Temple and Lehmann bounds for a double Gaussian well in two dimensions, |m| = 1

In the continuum in two dimensions, H = −∇² + V(r) (ħ = 1, mass ½), with V(r) = −15e^(−r²) − 30e^(−4r²). Bound the lowest level E with |m| = 1, using N-term polynomials in r times r^(3/2) e^(−3.5r) or in r² times r^(3/2) e^(−3r²) as reduced radial functions. Errors are relative to the binding energy.

Bounds are rounded outwards (lower ones down, upper ones up). Errors and the gap come from the printed numbers.

Temple's bound, E ≥ ⟨H⟩ − σ²/(ρ − ⟨H⟩) with σ² = ⟨H²⟩ − ⟨H⟩², follows from (H − E)(H − ρ) ≥ 0. It needs a ρ above ⟨H⟩ and no higher than the rest of this sector's spectrum. Bargmann's limit on the number of levels, ∫ r max(−V, 0) dr/2 ≈ 5.625, doesn't exclude a second one, but a validated node count does, so ρ = 0. For reference, node counting gives −10.227686 < E < −10.227685. The tables give the N-term Ritz upper bound, that state's variance and Temple bound, and Lehmann's lower bound. Brackets give errors from the middle of the node count's interval.

For u = r^(3/2) e^(−3.5r), Hu/u = 10.5/r − 12.25 − 15e^(−r²) − 30e^(−4r²). ⟨1/r⟩ = 7/3 ≈ 2.333333, ⟨e^(−r²)⟩ ≈ 0.7109813 and ⟨e^(−4r²)⟩ ≈ 0.3700430, so ⟨H⟩ ≈ −9.51601. The square is 110.25/r² − 257.25/r + 150.0625 − 315e^(−r²)/r + 367.5e^(−r²) + 225e^(−2r²) − 630e^(−4r²)/r + 735e^(−4r²) + 900e^(−5r²) + 900e^(−8r²), so ⟨H²⟩ ≈ 900.38 − 600.25 + 150.06 − 595.48 + 261.29 + 123.49 − 778.68 + 271.98 + 283.89 + 192.02 ≈ 208.70 and σ² ≈ 118.15. Temple subtracts 118.15/9.5160 ≈ 12.42.
With u normalized and ru added, the matrices of 1, H and H² are S ≈ [[1, 0.571429], [0.571429, 0.408163]], H ≈ [[−9.51601, −5.89934], [−5.89934, −2.9846]] and G ≈ [[208.704, 32.2524], [32.2524, 41.505]]. From the unrounded entries, Ritz's equation is λ² + 1.55055λ − 78.4098 ≈ 0. Lehmann's bound, the best Temple bound in the span, is the root below ρ of det(G − ρH − λ(H − ρS)), here λ² − 99.5694λ − 1190.80 ≈ 0.
N | Ritz | its σ² | its Temple bound | Lehmann
1 | −9.51 (7.0%) | 118 | −22.0 (115%) | −22.0 (115%)
2 | −9.66 (5.6%) | 65.6 | −16.5 (61%) | −10.80 (5.6%)
3 | −10.08 (1.4%) | 10.5 | −11.13 (8.8%) | −10.49 (2.6%)
4 | −10.210 (0.17%) | 2.12 | −10.42 (1.9%) | −10.38 (1.5%)
6 | −10.2204 (0.071%) | 3.49 | −10.57 (3.3%) | −10.294 (0.65%)
8 | −10.2263 (0.014%) | 0.249 | −10.251 (0.23%) | −10.2324 (0.046%)
At N = 8 (1.7 s), the Ritz state's innermost 1% of probability carries 57% of σ², and its outermost 1% carries 6%.

For u = r^(3/2) e^(−3r²), Hu/u = 24 − 36r² − 15e^(−r²) − 30e^(−4r²). ⟨r²⟩ = 1/3 ≈ 0.3333333, ⟨e^(−r²)⟩ = 36/49 ≈ 0.7346939 and ⟨e^(−4r²)⟩ = 9/25 = 0.36, so ⟨H⟩ ≈ −9.82041. The square is 576 − 1728r² + 1296r⁴ − 720e^(−r²) + 1080r²e^(−r²) + 225e^(−2r²) − 1440e^(−4r²) + 2160r²e^(−4r²) + 900e^(−5r²) + 900e^(−8r²), so ⟨H²⟩ ≈ 576.000 − 576.000 + 216.000 − 528.980 + 226.706 + 126.563 − 518.400 + 155.520 + 267.769 + 165.306 ≈ 110.48 and σ² ≈ 14.04. Temple subtracts 14.04/9.820 ≈ 1.430.
Adding r²u gives S ≈ [[1, 0.333333], [0.333333, 0.166667]], H ≈ [[−9.82041, −3.30869], [−3.30869, −0.664104]] and G ≈ [[110.483, 40.0942], [40.0942, 21.5705]]. From the unrounded entries, Ritz's equation is λ² + 1.71085λ − 79.6615 ≈ 0. Lehmann's is λ² − 4.49315λ − 175.259 ≈ 0.
N | Ritz | its σ² | its Temple bound | Lehmann
1 | −9.82 (4.0%) | 14.0 | −11.3 (10%) | −11.3 (10%)
2 | −9.82 (4.0%) | 14.3 | −11.3 (10%) | −11.19 (9.4%)
3 | −10.200 (0.27%) | 1.37 | −10.34 (1.1%) | −10.33 (1.0%)
4 | −10.200 (0.27%) | 1.48 | −10.35 (1.2%) | −10.301 (0.72%)
6 | −10.2250 (0.026%) | 0.180 | −10.243 (0.15%) | −10.2351 (0.072%)
8 | −10.22733 (0.0035%) | 0.0261 | −10.2299 (0.022%) | −10.22860 (0.0089%)
At N = 8 (60 ms), the Ritz state's innermost 1% of probability carries 9% of σ², and its outermost 1% carries 39%.

With ρ = 0, the tables give at best −10.22860 ≤ E ≤ −10.22733, a gap of 0.012%.